An electron around a charged core in a spherical shell: local-energy bounds

In effective atomic units, H = −½∇² − 1/r acts in the 3D continuum region 1 < r < 3, with ψ = 0 on both walls. Bound E, the lowest level with ℓ = 0, from both sides. Levels are counted within that sector.

Bounds, including intermediate ones, are rounded outwards (lower ones down, upper ones up). Gaps and shortfalls come from the printed numbers.

Since −1/r ≥ −1, and the lowest level without it is at least 1.233, E ≥ 0.2330. Removing the walls at r = 1 and 3 lowers every level, to the Coulomb level n = 1, so E ≥ −1²/(2·1²) = −0.5000. A share 0.64 of the kinetic energy holds −1/r above its level n = 1, −0.5/0.64. The other 0.36 sees the empty cavity, whose lowest level exceeds 1.233, so E ≥ 0.36·1.233 − 0.5/0.64 ≥ −0.3374.

Put r = 1 + 2x and write the radial function as f(x)/r. On 0 < x < 1,
  Hf = [−(1 + 2x)f″ − 8f]/(8 + 16x).
The boundary conditions are f(0) = 0 and f(1) = 0. If f > 0 inside, E lies between the extremes of the local energy e = Hf/f (Barta). For e to stay finite, f needs f″(0) = 0 and f″(1) = 0.

Degree 4 allows:
  f = x(1 − x)(1 + x − x²) = x − 2x³ + x⁴,
  f′ = 1 − 6x² + 4x³,
  f″ = −12x + 12x²,
  (8 + 16x)·Hf = 4x + 12x² − 8x³ − 8x⁴,
  e = (1 + 4x + 2x²)/(2 + 6x + 2x² − 4x³).
Expand both polynomials in x^j(1 − x)^(3 − j):
j | numerator | denominator | ratio
0 | 1 | 2 | 0.500
1 | 7 | 12 | 0.583
2 | 13 | 20 | 0.650
3 | 7 | 6 | 1.167
The denominators are positive, so f has no other zero and e is a weighted mean of the ratios. Rows 0 and 3 prove 0.500 ≤ E ≤ 1.167.

Degree 8 does better:
  f = x(1 − x)(28 + 28x − 36x² + x³ + 3x⁴ + 2x⁵ − x⁶) = 28x − 64x³ + 37x⁴ + 2x⁵ − x⁶ − 3x⁷ + x⁸,
  f′ = 28 − 192x² + 148x³ + 10x⁴ − 6x⁵ − 21x⁶ + 8x⁷,
  f″ = −384x + 444x² + 40x³ − 30x⁴ − 126x⁵ + 56x⁶,
  (8 + 16x)·Hf = 160x + 324x² − 416x³ − 346x⁴ + 170x⁵ + 204x⁶ − 88x⁷ − 8x⁸,
  e = (80 + 242x + 34x² − 139x³ − 54x⁴ + 48x⁵ + 4x⁶)/(112 + 336x + 80x² − 284x³ + 20x⁴ + 32x⁵ + 12x⁶ − 8x⁷).
Expand both polynomials in x^j(1 − x)^(7 − j):
j | numerator | denominator | ratio
0 | 80 | 112 | 0.71429
1 | 802 | 1120 | 0.71607
2 | 3166 | 4448 | 0.71178
3 | 6461 | 9076 | 0.71188
4 | 7370 | 10324 | 0.71387
5 | 4702 | 6580 | 0.71459
6 | 1564 | 2200 | 0.71091
7 | 215 | 300 | 0.71667
Rows 6 and 7, rounded outwards, prove 0.71090 ≤ E ≤ 0.71667. Subdivision sharpens that to 0.71297 ≤ E ≤ 0.71667, with e least near x = 0.38.

The next level in the sector is Δ ≈ 3.68 higher. Polynomials fitted to flatten e about a numerical solution's energy, checked exactly, give:
degree | lower | upper | gap/Δ | seconds
6 | 0.706 | 0.720 | 0.0038 | 0.008
8 | 0.71283 | 0.71367 | 2.3e-4 | 0.01
10 | 0.713236 | 0.713281 | 1.2e-5 | 0.01
12 | 0.7132571 | 0.7132603 | 8.7e-7 | 0.02

At E ≈ 0.7133 the eigenfunction's series begins x − 2.28x³ + 1.33x⁴ − 0.0345x⁵, and f/28 begins x − 2.29x³ + 1.32x⁴ + 0.0714x⁵. The printed f of degree 8 has ⟨r⟩ ≈ 1.981, against 1.981 for the eigenfunction (both uncertified). Its bounds are 0.0010 Δ apart, while its mean energy is only 1.9e-9 Δ above E (from unrounded values). The comparison bounds fall short of the best upper bound by 0.13 Δ (potential's minimum), 0.33 Δ (free atom) and 0.29 Δ (shared kinetic energy).

The sector's lowest level of H + g/r is concave in g, with slope ⟨1/r⟩. Local-energy bounds put it above 0.765544 at g = 0.1, above 0.660918 at g = −0.1 and below 0.713259 at g = 0. The two chords give 0.52285 ≤ ⟨1/r⟩ ≤ 0.52341.